Saturation field of competing exchange on the breathing pyrochlore lattice, J = (0.6, −1)

Spins 1/2 sit on the infinite breathing pyrochlore lattice. Its 3D cell has four sites (A1 to A4), and A2(0,0,1) is A2 shifted by (0,0,1) cells. Each cell's twelve bonds form two symmetry classes:
class 1, J₁ = 0.6: A1–A2, A1–A3, A1–A4, A2–A3, A2–A4, A3–A4 (making tetrahedra)
class 2, J₂ = −1: A1–A2(0,0,1), A1–A3(0,−1,0), A1–A4(−1,0,0), A2–A3(0,−1,−1), A2–A4(−1,0,−1), A3–A4(−1,1,0) (making tetrahedra)
H = Σ J Sᵢ·Sⱼ − h Σ Sᶻᵢ counts each bond once, with ħ = 1. Bound h*, the least h at which the fully polarized state is a ground state.

Bounds are rounded outwards (lower ones down, upper ones up), and a tiny safety margin can shift even round values. Gaps come from the printed bounds.

Let p₁, p₂ average the singlet projector Π = 1/4 − S·S by class, and n average ν = 1/2 − Sᶻ. A cell's energy exceeds the polarized state's by −3.6 p₁ + 6p₂ + 4hn. Since 0 ≤ Πᵢⱼ ≤ νᵢ + νⱼ, and the antiferromagnetic couplings sum to 1.8 at A1, h* ≤ 1.8.

Give a magnon, or one flipped spin, the amplitudes u = 1, −1, −1, 1 on A1, A2, A3, A4, changing sign with each step along the second or third axis. A bond's Π is then (Δu)²/2, and by class Σ(Δu)² is 4 × 2² = 16 and 0. So h* ≥ (0.6 × 16)/(2 × 4) = 6/5 = 1.2.

A search for compact bound states of two, three or four magnons found none that beats one magnon.

Spread the coefficients of −3.6 p₁ + 6p₂ + 4hn over a cluster to make an operator W, perhaps with added terms whose weights cancel over equivalent places. If W ≥ 0, then summing its symmetry copies shows that no state lies below the polarized one, so h* ≤ h. Here is one of 8 clusters tried with tuned weights, the best trade-off of bound and simplicity in its size range:
I, A1 with four of its six neighbours: A1, A2, A3, A4, A2(0,0,1)
The table has the best h at which a search by Newton's method certified each, to 0.001, with the number of free weights in brackets.
cluster | sites | equal weights | tuned weights | added pair terms | added three-site terms | gap relative to 1.200 | seconds
I | 5 | 1.501 | 1.201 (6) | 1.201 (12) | 1.201 (20) | 0.083% | 0.2

At h = 1.21, number the sites of I from 1 to 5 and share out these weights evenly:
Π, class 1, total −3.6: −0.6 over 1–2; −1.2 over 1–3, 1–4; −1.2 over 2–3, 2–4; −0.6 over 3–4
Π, class 2, total 6: 6 over 1–5
ν, total 4.84: 1.21 over 1; 1.21 over 2; 2.41 over 3, 4; 0.01 over 5
With 1 to 5 flipped spins, W's lowest levels are 0.0050, 0.16, 0.84, 2.4, 4.8. Interval Cholesky factorization proves W ≥ 0.0049 outside the polarized state, where it vanishes, so h* ≤ 1.21. The table's 1.201 comes from a separate certificate at that h, with the weights tuned to seven decimals.

The best upper bound is the table's entry for I with tuned weights, whose certificate isn't printed. So 1.200 ≤ h* ≤ 1.201. The two sides are only 0.001 apart.